Barta bounds for the 4fπ level of NH⁷⁺ at R = 1.5

An electron in ℝ³ has H = −½Δ − 7/r_A − 1/r_B in atomic units, with A and B fixed 1.5 apart. With ξ = (r_A+r_B)/1.5 and η = (r_B−r_A)/1.5, 4fπ is ρe^(iφ)f(ξ)g(η), in cylindrical ρ and φ, where f has no node and g has 2 nodes. We enclose its energy E without any integral.

Bounds are rounded outwards (lower ones down, upper ones up). Gaps come from the printed bounds.

For E = −(8/9)p², 2r_Ar_B(H−E) acts on fg as the sum of
X = −(ξ²−1)∂² − 4ξ∂ + p²(ξ²−1) − 12ξ and Y = −(1−η²)∂² + 4η∂ + p²(1−η²) − 9η.
X's lowest eigenvalue α and Y's third β grow with p and cancel at 4fπ, so α + β ≥ 0 at some p proves E ≥ −(8/9)p². Barta's inequality, applied between the nodes, keeps them within the ranges of Xf/f and Yg/g for trial functions with the right numbers of nodes. These ratios have poles unless Xf and Yg vanish at the nodes.

From below, take p = 1.5243, t = (ξ−1)/(ξ+1) in [0,1), and f = (ξ+1)^(1.9363) e^(−1.5243ξ)h(t). Then Xf/f has the term (3.0486×3.9363 − 12)ξ ≥ 0.00020418, and the rest is −9.7756 − 5.6856t − [t(1−t)²h″ + (2 − 4.2246t − 3.8726t²)h′]/h. Put h = exp(∫v dt) with v = 0.7784. That makes the rest
−11.3324 − 3.0030t + 4.2262t² − 0.6059t³,
whose turning and end values are −11.3324 at t = 0, −11.8967 at 0.39 and −10.7151 at 1. Adding the ξ term's 0.00020418, α ≥ −11.897.
Put g = (η+0.0928)(η−0.6764)exp(∫v dη) with v = ℓ + (η+0.0928)(η−0.6764)(−0.0248 + 0.0043η), where ℓ ≈ 1.1226 + 0.1051η has the least degree that makes Yg vanish at −0.0928 and 0.6764. Then Yg/g = 2.3235 − 9η − 2.3235η² − (1−η²)(1.3830 + 0.2136η − 0.0343η² + 0.0032η³ + 0.0018η⁴ − 0.0002η⁵ + (2×10⁻⁵)η⁶) + 4η(1.1241 + 0.1193η − 0.0273η² + 0.0043η³) − (−10.9590 − 4.7172η − 0.4321η² + 0.1042η³ − 0.0172η⁴), the last bracket coming from differentiating the factor (η+0.0928)(η−0.6764). That is
11.8995 + 0.0003η + 0.0030η² − 0.0030η³ − 0.0016η⁴ + 0.0034η⁵ + 0.0018η⁶ − 0.0002η⁷ + (2×10⁻⁵)η⁸,
whose turning and end values are 11.9022 at η = −1, 11.8995 at −0.04 and 11.9029 at 1. So β ≥ 11.899, α + β ≥ 0.002, and E ≥ −(8/9)(1.5243)² ≥ −2.066. Here and below, coefficients are shown rounded, but each step and value uses the exact ones.

From above, take p = 1.47, and f = (ξ+1)^(2.081) e^(−1.47ξ)h(t). Then Xf/f has the term (2.94×4.081 − 12)ξ ≤ −0.00186, and the rest is −10.280 − 6.412t − [t(1−t)²h″ + (2 − 3.718t − 4.162t²)h′]/h. Put h = exp(∫v dt) with v = 0.814. That makes the rest
−11.908 − 4.048t + 4.713t² − 0.663t³,
whose turning and end values are −11.908 at t = 0, −12.838 at 0.48 and −11.905 at 1. Adding the ξ term's −0.00186, α ≤ −11.90.
Put g = (η+0.093)(η−0.675)exp(∫v dη) with v = ℓ + (η+0.093)(η−0.675)(−0.021 + 0.004η), where ℓ ≈ 1.122 + 0.083η has the least degree that makes Yg vanish at −0.093 and 0.675. Then Yg/g = 2.161 − 9η − 2.161η² − (1−η²)(1.357 + 0.166η − 0.031η² + 0.005η³ + 0.001η⁴ − 0.0002η⁵ + (2×10⁻⁵)η⁶) + 4η(1.123 + 0.094η − 0.023η² + 0.004η³) − (−11.028 − 4.673η − 0.338η² + 0.089η³ − 0.016η⁴)
= 11.833 + 0.001η − 0.056η² − 0.021η³ − 0.0008η⁴ + 0.005η⁵ + 0.001η⁶ − 0.0002η⁷ + (2×10⁻⁵)η⁸,
whose turning and end values are 11.792 at η = −1, 11.833 at 0.01 and 11.762 at 1. So β ≤ 11.84, α + β ≤ −0.06, and E ≤ −(8/9)(1.47)² ≤ −1.92.

At p = 1.5243, α's floor −11.897 becomes −15.47 without the coefficient 0.7784. At p = 1.5243, β's floor 11.899 becomes 10.48 with the node −0.0928 at −0.1428, 9.46 with the node −0.0928 at −0.0428, 6.91 with the node 0.6764 at 0.6264, 8.46 with the node 0.6764 at 0.7264, 11.75 without the coefficient −0.0248 and 11.876 without the coefficient 0.0043. Without (ξ+1)^(1.9363), Xf/f would fall like −5.9028ξ and give no bound.

Tuning p, the nodes and the polynomials in the two exponents, of the listed degrees in t and η, gives these bounds on E. It starts from a fit to the finite-difference results below. The slack is how far the floors lie under α and β at the true p.
degrees | lower | upper | gap/(−E) | slack under α, β | time
0, 2 | −2.58 | −1.58 | 49% | 4, 0.08 | 50 ms
0, 3 | −2.56 | −1.59 | 47% | 4, 0.007 | 60 ms
1, 4 | −2.07 | −1.93 | 6.8% | 0.07, 0.0002 | 90 ms
1, 5 | −2.07 | −1.93 | 6.8% | 0.07, 2×10⁻⁵ | 0.1 s
2, 6 | −2.0577 | −2.0516 | 0.30% | 0.02, 7×10⁻⁶ | 90 ms
3, 8 | −2.05481 | −2.05380 | 0.049% | 0.001, <10⁻⁶ | 0.1 s
4, 10 | −2.054700 | −2.054617 | 0.0040% | 0.0003, <10⁻⁶ | 0.1 s

Finite differences, uncertified, give E ≈ −2.05465 and α = −β ≈ −11.89, with g vanishing at η ≈ −0.093 and 0.676.